Excited levels of a Coulomb potential with core polarization, bounded by tangent power laws

In the continuum in three dimensions, H = −½∇² + V(r) in atomic units, with V(r) = −1/r − 0.5/(r² + 1)². A level (n,ℓ) has n radial nodes and angular momentum ℓ. Bound (0,5), (1,4), (2,2), (2,3), (1,5), (0,8), (3,4), (6,0) and (0,20), with errors relative to each level's binding energy.

Bounds are rounded outwards (lower ones down, upper ones up). Errors and gaps come from the printed numbers.

Here V′ = 1/r² + 2r/(1 + r²)³ is positive, and V″ = −2/r³ + 2/(1 + r²)³ − 12r²/(1 + r²)⁴. If V is a convex function of h(r), each tangent c + a h lies below V and bounds every level from below, by min–max. Concavity gives upper bounds. Any contact radius t is valid. The tables round the best t, and give the tangent's a and c, the level in the potential a h, and the bound that results. Errors are measured from the middle of the node count's intervals, in the last table.

For h = r², rV″ − V′ = −3/r² − 12r³/(1 + r²)⁴ is negative, so V is concave in h. Then a = 0.5/t³ + 1/(1 + t²)³ and c = −1.5/t − 0.5/(1 + t²)² − t²/(1 + t²)³. The oscillator gives E ≤ c + M√(0.5a), with M = 4n + 2ℓ + 3. This is best where t³V′ = t + 2t⁴/(1 + t²)³ equals 0.25M².
level | M | t | a | c | level of a h | upper | error
(0,5) | 13 | 42 | 6.749×10⁻⁶ | −0.03571 | 0.02388 | −0.0118 | 15%
(1,4) | 15 | 56 | 2.847×10⁻⁶ | −0.02679 | 0.01790 | −0.0088 | 37%
(2,2) | 15 | 56 | 2.847×10⁻⁶ | −0.02679 | 0.01790 | −0.0088 | 56%
(2,3) | 17 | 72 | 1.3396×10⁻⁶ | −0.02083 | 0.01391 | −0.0069 | 50%
(1,5) | 17 | 72 | 1.3396×10⁻⁶ | −0.02083 | 0.01391 | −0.0069 | 32%
(0,8) | 19 | 90 | 6.8587×10⁻⁷ | −0.016667 | 0.011127 | −0.00554 | 10%
(3,4) | 23 | 132 | 2.174×10⁻⁷ | −0.011364 | 0.007583 | −0.00378 | 52%
(6,0) | 27 | 182 | 8.294×10⁻⁸ | −0.00824 | 0.00550 | −0.0027 | 74%
(0,20) | 43 | 460 | 5.1368×10⁻⁹ | −0.0032609 | 0.0021792 | −0.001081 | 4.7%

For h = −1/r^(3/2), rV″ + 5V′/2 = 0.5/r² + 7r/(1 + r²)³ − 12r³/(1 + r²)⁴ is positive, so V is convex in h. Then a = 2√t (1 + 2t³/(1 + t²)³)/3 and c = (−2/t − 3/(1 + t²)² + 8t²/(1 + t²)³)/6. By scaling, E ≥ c + 0.5ε(2a)⁴, where ε is a node-count bound for −∇² − 1/r^(3/2).
level | ε | t | a | c | level of a h | lower | error
(0,5) | −0.0000026274 | 34 | 3.8875 | −0.009803 | −0.004801 | −0.01461 | 5.2%
(1,4) | −0.0000036803 | 31 | 3.712 | −0.01075 | −0.00559 | −0.0164 | 18%
(2,2) | −0.00002039 | 17.3 | 2.774 | −0.01926 | −0.00966 | −0.0290 | 45%
(2,3) | −0.0000054596 | 27 | 3.464 | −0.01234 | −0.00629 | −0.0187 | 35%
(1,5) | −0.0000013525 | 43 | 4.3717 | −0.007752 | −0.003952 | −0.0118 | 16%
(0,8) | −0.00000021919 | 78 | 5.8879 | −0.0042735 | −0.0021074 | −0.00639 | 3.5%
(3,4) | −0.0000010267 | 47 | 4.5705 | −0.007092 | −0.003584 | −0.01068 | 37%
(6,0) | −0.00001383 | 19.7 | 2.9597 | −0.016915 | −0.008490 | −0.0255 | 144%
(0,20) | −0.0000000012827 | 430 | 13.824 | −0.0007752 | −0.0003748 | −0.001150 | 1.4%

For h = −1/√r, rV″ + 3V′/2 = −0.5/r² + 5r/(1 + r²)³ − 12r³/(1 + r²)⁴ is negative, so V is concave in h. Then a = 2/√t + 4t^(5/2)/(1 + t²)³ and c = 1/t − 0.5/(1 + t²)² + 4t²/(1 + t²)³. By scaling, E ≤ c + 0.5ε(2a)^(4/3), where ε is a node-count bound for −∇² − 1/√r.
level | ε | t | a | c | level of a h | upper | error
(0,5) | −0.1413 | 37 | 0.32881 | 0.027029 | −0.040403 | −0.01337 | 3.7%
(1,4) | −0.13768 | 40 | 0.3162 | 0.02500 | −0.03737 | −0.0123 | 11%
(2,2) | −0.14919 | 32 | 0.3536 | 0.03125 | −0.04700 | −0.0157 | 22%
(2,3) | −0.13398 | 44 | 0.3015 | 0.02273 | −0.03413 | −0.0114 | 18%
(1,5) | −0.12493 | 54 | 0.27217 | 0.018519 | −0.027763 | −0.00924 | 9.5%
(0,8) | −0.10829 | 83 | 0.219529 | 0.012048 | −0.018068 | −0.00602 | 2.5%
(3,4) | −0.11021 | 79 | 0.225018 | 0.012658 | −0.019004 | −0.00634 | 19%
(6,0) | −0.11012 | 79 | 0.2250 | 0.01266 | −0.01899 | −0.0063 | 40%
(0,20) | −0.06185 | 450 | 0.094281 | 0.0022222 | −0.0033439 | −0.001121 | 1.1%

A validated node count gives the true levels. They are shown with the gap between the best bounds above and the uncertified mean radius:
level | E between | envelope gap | ⟨r⟩
(0,5) | −0.0138895 and −0.0138894 | 8.9% | 39.0
(1,4) | −0.0138906 and −0.0138905 | 30% | 44.0
(2,2) | −0.02006 and −0.02005 | 66% | 34.4
(2,3) | −0.0138952 and −0.0138951 | 53% | 48.0
(1,5) | −0.010205 and −0.010204 | 25% | 58.5
(0,8) | −0.006173 and −0.006172 | 6.0% | 85.5
(3,4) | −0.007814 and −0.007813 | 56% | 86.0
(6,0) | −0.01044 and −0.01043 | 184% | 71.9
(0,20) | −0.0011338 and −0.0011337 | 2.6% | 451

Of the eight steps between these levels in order of energy, the envelopes prove (0,8) < (0,20). Concavity in r² itself (Baumgartner–Grosse–Martin) puts (2,2) below (1,4) and (2,3) below (1,5), in fact by 0.0062 and 0.0037.